One electron on the bare nuclei of C₂H₅NS (SMILES C=C(N)S)

The 9 nuclei of C₂H₅NS are fixed by this idealized Z-matrix, in bohr and degrees:
C1
C2 C1 2.55
N3 C2 2.6 C1 121
S4 C2 3.3 C1 117 N3 180
H5 C1 2.05 C2 122 N3 180
H6 C1 2.05 C2 121 N3 0
H7 N3 1.9 C2 111 C1 −150
H8 N3 1.9 C2 113 C1 −20
H9 S4 2.55 C2 98 C1 −160
One nonrelativistic electron in ℝ³ has H = −½Δ − Σ Zᵢ/rᵢ in atomic units. We enclose the deepest levels of this ion, C₂H₅NS³⁹⁺.

Bounds are rounded outwards (lower ones down, upper ones up). Percentages come from the printed numbers.

Near a nucleus Z, the other 8 attract by Φ + U₁ + U₂ + …, where the multipole Uₗ has the angular mean square (Mₗrˡ)²/(2l+1), so M₁ is the field. Its 1s level should be near e = −Z²/2 − Φ. Distances are shown rounded, but all sums use them unrounded.
S4: Φ = 6/5.003 + 6/3.3 + 7/5.17 + 1/5.27 + 1/6.94 + 1/5.26 + 1/6.78 + 1/2.55 ≈ 5.434, so e ≈ −133.434. The fields, 0.55 from C2, 0.26 from N3, 0.24 from C1, 0.15 from H9 and 4 more, combine to M₁ = 1.08; M₂ = 0.228 and M₃ = 0.068.

Cutting space into disjoint balls and their exterior, with Neumann conditions, lowers every level. For a nucleus alone in a ball of radius d, the slopes of hydrogen's regular s and p solutions at Zd give floors, in units of Z²: S (d = 1) has its first two levels above −0.501×256 and −0.126×256; N (d = 0.7) has no level under −0.508×49; C (d = 0.7) has no level under −0.522×36; H (d = 0.6) has no level under −2.557. In S4's ball the others attract by at most Σ Z/(distance − 1) ≈ 6/4.003 + 6/2.3 + 7/4.17 + 1/4.27 + 1/5.94 + 1/4.26 + 1/5.78 + 1/1.55, which rounds up to 7.3. The exterior's potential is harmonic, so it is lowest on some ball's surface. For each ball, here are that attraction, the floors under its first two levels, and the floor under the potential on its surface.
ball | others | first | second | surface
C1 | 10.9 | −29.7 | – | −19.5
C2 | 14.7 | −33.5 | – | −23.3
N3 | 10.7 | −35.6 | – | −20.7
S4 | 7.3 | −135.6 | −39.6 | −23.3
H9 (the worst H) | 13.0 | −15.6 | – | −14.7
So at most one level lies under ρ = −39.6, set by S4's second level, and the ground energy is at least −135.6, against −800 for the united atom. The balls tried give no ρ a full hartree above the 1s levels of C and N, so those aren't enclosed.

With that count, Temple's lower bound lies about σ²/(−39.6 − e) under the energy of a trial function with variance σ². A plain 1s has σ² ≈ M₁²/Z² + 9M₂²/2Z⁴ + 45M₃²/Z⁶. The factor 1 + Σ Uₗ(1/(lZ²) + r/((l+1)Z)), over l ≤ L, cancels those multipoles and gains about 9M₁²/4Z⁴ + 15M₂²/2Z⁶ + 525M₃²/8Z⁸.
S4: σ² ≈ 1.08²/256 + 0.228²/14564 + 0.068²/372827 ≈ 0.0046, and with every remainder bounded it is at most 0.0046, costing 0.0046/93.8 = 4.9×10⁻⁵. Polarizing gains 4.0×10⁻⁵ + 2.3×10⁻⁸ + 7.1×10⁻¹¹, and leaves σ² ≤ 3.9×10⁻⁶, 2.6×10⁻⁸, 1.2×10⁻⁸ for L = 1, 2, 3.

Temple's and Ritz's bounds take 90 ms of interval arithmetic. The table has the level's enclosure without polarization, its widths before rounding as L grows, and the best enclosure.
level | near | L=0 | widths at L=1, 2, 3 | best | width/Φ
1 | S4 | [−133.434495, −133.434445] | 4×10⁻⁸, 3×10⁻¹⁰, 1×10⁻¹⁰ | [−133.434485534, −133.434485533] | 2×10⁻⁸%

To more digits S4's e is in [−133.4344456, −133.4344455], so level 1 lies between 3.99×10⁻⁵ and 4.01×10⁻⁵ below it. The balls' −135.6 was 1.6% too low.